Glauber dynamics of the Ising ferromagnet in a field on the honeycomb lattice

Every site of the honeycomb lattice (each site has 3 neighbours) has a spin + or −. A configuration's weight has a factor 5/2 per bond with equal spins and 2 per +. At rate 1 each site is redrawn given the rest. Bound the generator's least nonzero decay rate Δ, for all large periodic systems whose sides are multiples of 6 cells.

All bounds and ranges are rounded outwards (lower limits down, upper ones up). The percentage width comes from the printed bounds.

Dobrushin's bound. A one-site difference between two coupled copies heals at rate 1. It spreads to a neighbour no faster than its influence, the total variation by which it changes that neighbour's law. So Δ ≥ 1 − Σ influence. Throughout, outside neighbours are treated as independent, even if shared or adjacent, which only adds cases. A site's law, as one neighbour (the partner) changes, with one row for each value of its odds:
other neighbours | odds +:− without the partner | P(+) if the partner is +, − | influence
++ | 25:2 | 125/129, 5/6 | 35/258
+− | 2:1 | 5/6, 4/9 | 7/18
−− | 8:25 | 4/9, 16/141 | 140/423
Here 1 − (3·7/18) is −1/6, so it fails.

Pairs. Minus the generator is a sum H of projectors hₓ = 1 − (conditional average over site x), which commute unless adjacent, so H² ≥ H + Σ{h,h′} over bonds. Also {h,h′} ≥ −c(h + h′), with c the two sites' maximal correlation given the rest. The largest distinct values:
their odds without each other | joint weights | c²
2:1, 2:1 | [[20,4], [4,5]] | 84²/(24·9·24·9) = 49/324
So the largest c equals the largest influence, and this gains nothing on Dobrushin.

Clusters. A semidefinite program shares the products in H² among the bonds and the connected sets of k sites, so that each set's Σb{h,h′} + Σah is ≥ 0 for every boundary. Then Δ ≥ 1 − Σa, summed over the sets that contain a site.
k | shapes | boundary cases | Δ ≥ (each a constant) | Δ ≥ (each a depends on the neighbours) | unknowns in the latter | seconds
2 | 1 | 6 | fails (≈ −0.17) | fails (≈ −0.0042) | 6 | 0.02
3 | 1 | 18 | fails (≈ −0.13) | 0.0429 | 20 | 0.05
4 | 2 | 37 | fails (≈ −0.0039) | 0.116 | 36 | 0.3
5 | 2 | 84 | none | 0.131 | 65 | 3
Without the positive products of non-neighbours, k = 5 gives 0.0187.

Upper bound. Δ ≤ ⟨H²⟩/⟨H⟩ for any test function. Take Σεₓuₓ, with u = 1, −1 on +, − and ε of one sign. With dₓ = hₓuₓ, the ratio is 1 + 2Σ_bonds Re(ε*ε′)⟨dd′⟩/Σ_sites |ε|²⟨d²⟩. Each average lies between its extremes over all boundary conditions of a surrounding patch:
patch | ⟨d²⟩ | ⟨dd′⟩ | Δ ≤
6 sites (0.01 s) | 0.174 to 0.684 | −0.207 to −0.028 | 0.878
10 sites (0.01 s) | 0.185 to 0.573 | −0.184 to −0.03 | 0.843
14 sites (0.02 s) | 0.19 to 0.423 | −0.13 to −0.032 | 0.774
20 sites (0.5 s) | 0.193 to 0.324 | −0.0821 to −0.0331 | 0.694
Per cell, the last is 1 + (−6·0.0331)/(2·0.324). So 0.131 ≤ Δ ≤ 0.694, a width of 81% of the upper bound.